The lowest S level of three bosons on a centre of charge 6, by projecting the repulsion

Three identical spinless bosons of unit mass and charge −1 move around a fixed charge Z = 6. In the continuum and in atomic units, H = Σᵢ(pᵢ²/2 − 6/rᵢ) + Σᵢ<ⱼ 1/rᵢⱼ. The sector S has L = 0 and even parity, with multiplets at E₁ ≤ E₂ ≤ …. Enclose E₁.

Bounds and ranges are rounded outwards (lower ends down, upper ends up), with the blocks' levels rounded down. The shares kept and each step's gap come from the printed numbers.

Without repulsion the orbitals lie at −18/n², and S begins with 1s³ at −54; 1s²2s at −40.5. So E₁ ≥ −54. As Z → ∞ the lowest level becomes 1s³. The hydrogenic Slater integrals of 1s³, in units of Z, are F⁰ = 5/8 for 1s².

For a projector P on pair functions, Cauchy–Schwarz gives 1/r₁₂ ≥ P(P r₁₂ P)⁻¹P (Bazley). With a single function this replaces ⟨1/r₁₂⟩ by 1/⟨r₁₂⟩. At Z = 6 the three pairs of 1s³ S are:
pair | number | ⟨1/r₁₂⟩ | ⟨r₁₂⟩ | share kept
1s² S | 3 | F⁰ = 3.750 | 0.3646 | 73%
Summed over pairs, that keeps 8.23 of a repulsion of 11.3.

Let P cover all pairs from 1s, so that a boson outside this set feels no repulsion. Lower all omitted orbitals of each l to the first of them, written for instance ≥2s (Fox). This comparison Hamiltonian splits into blocks. The inner block, with all three in the set, has one state, at −45.772. The others have infinitely degenerate levels. Here are the lowest few, one for each symmetry of the core, which is named by its largest component:
1s² S + ≥2s: −33.258 − 18/4 ≥ −37.758
1s + ≥2s, ≥2s: −18.000 − 18/4 − 18/4 ≥ −27.000
No such block undercuts −45.772, so E₁ ≥ −45.772.

Next we add hydrogenic shells or compact orbitals r^(l+j) exp(−12r), j = 0, 1, …, whose one-boson levels are also replaced by lower bounds. Compact (1,1) means one s and one p in all. At each step E₁ lies above the lesser of the two block columns, and below full CI in the same orbitals, all verified in interval arithmetic. Gaps are relative to 10.451, the best CI energy's rise above −54, and times leave out the integrals and the other moves.
step | added | states | inner block's lowest level | lowest other block | CI | gap | seconds | other moves tried, and their gaps
1 | 1s | 1 | −45.772 | S + ≥2s at −37.758 | −42.749 | 29% | 0.05 | –
2 | compact (1,1) | 6 | −44.481 | S + ≥2s at −37.208 | −43.045 | 14% | 0.02 | 2s: 23%
3 | compact (2,2,1) | 26 | −43.954 | S + ≥2s at −37.034 | −43.376 | 5.5% | 0.03 | 2s: 10%
4 | compact (3,3,2,1) | 84 | −43.775 | S + ≥2s at −36.985 | −43.499 | 2.6% | 0.03 | 2s: 4.0%; 2p: 5.5%
5 | compact (5,4,3,2) | 243 | −43.707 | S + ≥2s at −36.965 | −43.545 | 1.6% | 0.08 | 2s: 2.2%; 2p: 2.6%
6 | compact (7,6,5,4,3) | 1033 | −43.657 | S + ≥2s at −36.947 | −43.549 | 1.0% | 0.1 | 2s: 1.5%; 2p: 1.6%
7 | 2s | 1130 | −43.657 | S + ≥3s at −34.447 | −43.549 | 1.0% | 0.1 | 2p: 1.0%
Thus −43.657 ≤ E₁ ≤ −43.549, from step 7.

These diagnostics are uncertified, and use unrounded values. The last CI state's repulsion of 9.65 comes mainly from the pair symmetries below. The fourth column is the share that the projection misses in each step's own CI state. The last is how far the lowest inner level, whichever state that then is, falls if this symmetry's repulsion is dropped.
symmetry | pairs | repulsion | missed at steps 1–7 | fall
S | 3.00 | 9.64 | 27%, 6.6%, 2.9%, 2.0%, 1.6%, 1.1%, 1.1% | 10.3
In all 0.11 is missed, 99.8% of it in S pairs, against a last gap of 0.108. Traces aside, the CI state (in brackets, the inner block's) has 2.997 (2.997) s and 0.003 (0.003) p bosons, and in unscreened orbitals it includes 95.6% (95.8%) 1s³ and 2.7% (2.6%) 1s²2s.

The S continuum starts at the lowest S level of two bosons, which a separate calculation puts in [−32.41, −32.40]. So E₁ is bound by 11.13 to 11.26. With the inner block's next level in place of its lowest, the lower bound on E₂ first clears −43.549 at step 1, with −37.758, and reaches −34.629 at step 7, which proves E₂ − E₁ ≥ 8.920.

Beyond first order, Δ = E₁ + (3/2)Z² − 1.87500Z lies in [−0.907, −0.799]. Projection and CI at other charges give:
Z = 4 (1s–2s + 25 compact): E₁ in [−17.356, −17.298], Δ in [−0.856, −0.798]
Z = 10 (1s, 2p + 25 compact): E₁ in [−132.261, −132.051], Δ in [−1.011, −0.801]